Ising square pyramid of five spins with a uniform cavity mode

With Pauli matrices X, Y, Z, and no cut-off on the quanta, whose energy is the unit,
H = h + a†a + gV(a + a†), g = 0.4,
h = X₁ + X₂ + X₃ + X₄ + X₅ + Z₁Z₂ + Z₁Z₃ + Z₁Z₄ + Z₁Z₅ + Z₂Z₃ + Z₂Z₅ + Z₃Z₄ + Z₄Z₅,
V = Z₁ + Z₂ + Z₃ + Z₄ + Z₅.
Enclose the lowest energy E.

Bounds are rounded outwards (lower ones down, upper ones up). Gaps come from the printed numbers.

h has the lowest level −6.4336. With |A|² = A†A, dropping |a + gV|² leaves h − 0.16V² ≥ −6.756, where
V² = 5 + 2(Z₁Z₂ + Z₁Z₃ + Z₁Z₄ + Z₁Z₅ + Z₂Z₃ + Z₂Z₄ + Z₂Z₅ + Z₃Z₄ + Z₃Z₅ + Z₄Z₅).
The bound ignores the commutators
C = [h, V] = −2i(Y₁ + Y₂ + Y₃ + Y₄ + Y₅),
D = [V, C] = −4(X₁ + X₂ + X₃ + X₄ + X₅),
C†C = 20 + 8(Y₁Y₂ + Y₁Y₃ + Y₁Y₄ + Y₁Y₅ + Y₂Y₃ + Y₂Y₄ + Y₂Y₅ + Y₃Y₄ + Y₃Y₅ + Y₄Y₅).

Eigenstates have ⟨[H, Va]⟩ = ⟨(C − V)a − gV²⟩ = 0. Adding cg times this and its adjoint turns the square into |a + g(1 − c)V − gcC|², and leaves h − g²[(1 + c²)V² − c(1 − c)D + c²C†C]. Its lowest level, a lower bound on E for any c, is at least −6.646 at c = 0.05, −6.578 at 0.1, −6.550 at 0.15, −6.565 at 0.2 and −6.625 at 0.25 (near the best of eleven values tried, 8 ms in all). For c = 0.15 the operator is
h − 0.1636V² + 0.0204D − 0.0036C†C = −0.89 + 0.9184(X₁ + X₂ + X₃ + X₄ + X₅) − 0.0288(Y₁Y₂ + Y₁Y₃ + Y₁Y₄ + Y₁Y₅ + Y₂Y₃ + Y₂Y₄ + Y₂Y₅ + Y₃Y₄ + Y₃Y₅ + Y₄Y₅) + 0.6728(Z₁Z₂ + Z₁Z₃ + Z₁Z₄ + Z₁Z₅ + Z₂Z₃ + Z₂Z₅ + Z₃Z₄ + Z₄Z₅) − 0.3272(Z₂Z₄ + Z₃Z₅).

The adiabatic bound works with the coordinate q = (a + a†)/2 instead. The zero-point energy of an oscillator of frequency κ gives a†a ≥ (1 − κ²)q² − (1 − κ)/2, and what is left can be minimized at each q. The lowest level of h + 0.8qV is concave in q, so it lies above its chords, and its slope is at most 4 in size. At q = 0, ±0.4, …, ±2.4 it is at least −6.434, −6.481, −6.62, −6.849, −7.169, −7.59, −8.125. With κ = 0.7 the worst piece is −6.434 − 0.1175q + 0.51q² − 0.15, at q ≈ 0.115, so E ≥ −6.591. A finer and wider grid gives −6.524 at κ = 0.82, and a coherent state at q = 0 gives E ≤ −6.433.

Ritz gives −6.4918 with 1 quantum, −6.49661 with 2 and −6.4971734 with 4. From below, E ≥ x if every 32×32 pivot Fₙ = h + n − x − (n + 1)g²VFₙ₊₁⁻¹V is positive, where a completed square shows Fₙ ≥ n/2 for large n. With that and Ritz at 25 quanta, E is in [−6.4971789, −6.4971788] (30 ms). Relative to the shift from h's level (≈ 0.0636) the gaps are 407% (square), 83% (commutator) and 42% (adiabatic).

uncertified means | h | V² | D | C†C
lowest level at c = 0 | −6.40 | 2.23 | 16.20 | 30.35
at c = 0.15 | −6.42 | 2.02 | 15.62 | 31.67
Ritz state, with ⟨a†a⟩ ≈ 0.019 | −6.38 | 1.93 | 15.24 | 33.46

As g varies, with the lower bounds on the left:
g | square | commutator (c) | adiabatic (κ) | E | coherent state
0.1 | −6.452 | −6.441 (0.15) | −6.439 (0.99) | [−6.438, −6.437] | −6.433
0.2 | −6.509 | −6.462 (0.15) | −6.454 (0.96) | [−6.449, −6.448] | −6.433
0.3 | −6.607 | −6.497 (0.15) | −6.484 (0.9) | [−6.468, −6.467] | −6.433
0.4 | −6.756 | −6.550 (0.15) | −6.524 (0.82) | [−6.498, −6.497] | −6.433
0.6 | −7.304 | −6.739 (0.15) | −6.661 (0.55) | [−6.602, −6.601] | −6.433
0.8 | −9.564 | −9.101 (0.1) | −9.303 (0) | [−8.860, −8.859] | −8.800